CH₃ torsion in 1-pentyne: the A–E splitting

The CH₃ group of 1-pentyne (SMILES C#CCCC), with the dihedral C–C–C–C near 180°, turns about its C–C bond. In cm⁻¹, on 2π-periodic functions,

H = −6.11 d²/dφ² + V, V = 1068(1 − cos 3φ)/2 + (1 − cos 6φ)/2.

V was fitted to MP2/def2-TZVP energies along a relaxed scan, and F = 6.11 comes from the reduced moment of inertia; the rounded numbers define H.

H mixes the waves exp(imφ) only within a class of m modulo 3. Let E_A and E_E be the lowest levels for m ≡ 0 and m ≡ 1, and bound δ = E_E − E_A. All claims are about this model, not about experiment.

Bounds, including derived ones, are rounded outwards (lower ones down, upper ones up). Widths, ratios and the difference of two Ritz values come from the printed numbers.

With c = cos 3φ, V = 535 − 534c − c² ≥ 0. The positive function exp(bc) has local energy Hψ/ψ = V + 54.99(bc − b²(1 − c²)). At b = 2.1 that is 292.4941 − 418.521c + 241.5059c², least at c = 0.866, so by Barta's inequality both levels are at least 111.17.

In plane waves the diagonal is 6.11m² + 534.5, and m is coupled to m ± 3 by −267 and to m ± 6 by −0.25. For E_E keep the 5 waves m = −5, −2, 1, 4, 7, whose diagonal entries are 687.25, 558.94, 540.61, 632.26, 833.89. The lowest eigenvector of this block is about (0.269, 0.562, 0.638, 0.423, 0.160), and gives E_E ≤ 128.2.

Since V ≥ 0 and E_E ≤ 128.2, on the omitted waves H − E_E is at least the diagonal matrix 6.11m² − 128.2, which is 262.84 at m = −8, 482.8 at m = 10, 611.11 at m = −11 and 904.39 at m = 13, and larger beyond. Eliminating them (a Schur complement) therefore takes at most Σₘ H_am H_mb/(6.11m² − 128.2) from the block, as a matrix in a and b. The corners lose 267²/262.84 + 0.25²/611.11 = 271.23 at m = −5 and 267²/482.8 + 0.25²/904.39 = 147.66 at m = 7; the off-diagonal entries beside them lose 0.254 and 0.138, and the diagonal loses 0.000238 at m = −2 and 0.000129 at m = 4. With 88.7 subtracted from its diagonal, the lowered block has the positive pivots 327.3, 252.0, 168.6, 119.9, 0.78. So E_E ≥ 88.7.

Keeping more waves of least |m| in each class gives (fewer than 3 do not bound δ, and are left out):

waves | E_A | E_E | δ | width/final δ | time
3 | [−1429, 184] | ≤ 187.9 | no bound | – | 6 ms
5 | [102.8, 126.3] | [88.7, 128.2] | [−38, 26] | 1300000 | 20 ms
7 | [117.3, 118.5] | [117.0, 118.7] | [−1.5, 1.4] | 57000 | 30 ms
9 | [117.808, 117.838] | [117.800, 117.854] | [−0.038, 0.046] | 1700 | 50 ms
11 | [117.81720, 117.81765] | [117.81711, 117.81811] | [−0.0006, 0.0010] | 32 | 70 ms
13 | [117.8172982, 117.8173025] | [117.817347, 117.817359] | [4.4×10⁻⁵, 6.1×10⁻⁵] | 0.34 | 100 ms
15 | [117.817298984, 117.817299009] | [117.817349667, 117.817349741] | [5.0658×10⁻⁵, 5.0757×10⁻⁵] | 0.0020 | 100 ms
17 | [117.81729898721, 117.81729898731] | [117.81734967820, 117.81734967852] | [5.069089×10⁻⁵, 5.069131×10⁻⁵] | 8.3×10⁻⁶ | 200 ms

With 3 waves the omitted floor, 152.75 at |m| = 5, is not above the rounded upper bound 187.9, so E_E has no Schur bound. Barta's bound misses E_A by 6.6, or 130000 times δ, and the Schur bound overtakes it with 7 waves. The two levels' brackets separate with 13 waves. The difference of two Ritz values is no bound: with 11 waves it is 0.00046. For 1-pentyne the splitting is 1.5196 to 1.5197 MHz, 8.30×10⁻⁶ of the free rotor's value 6.11 cm⁻¹.

Changing one thing at a time:

change | waves | E_A | δ | lower end/5.069089×10⁻⁵
CD₃ (F = 3.46) | 21 | [89.342, 89.343] | [1.348×10⁻⁷, 1.349×10⁻⁷] | 0.00266
CT₃ (F = 2.57) | 25 | [77.243, 77.244] | [2.938×10⁻⁹, 2.939×10⁻⁹] | 5.80×10⁻⁵
cos 6φ term dropped | 17 | [117.62, 117.63] | [5.10456×10⁻⁵, 5.10460×10⁻⁵] | 1.01
coefficient 1068 lowered to 910 | 17 | [108.49, 108.50] | [0.0001736, 0.0001737] | 3.42
coefficient 1068 raised to 1200 | 17 | [125.08, 125.09] | [1.927×10⁻⁵, 1.928×10⁻⁵] | 0.380

Without the term in cos 6φ H is Mathieu's operator with q = 1068/54.99 ≈ 19.4217. The deep-well formula 329.94·√(2/π)·q^(3/4)·exp(−4√q) gives 5.381×10⁻⁵, which is 1.05 times the certified 5.10456×10⁻⁵.

Gaps and ratios use the printed bounds unless stated. Intermediate decimals and uncertified values are each rounded from full precision. The final splitting is the row with 17 waves.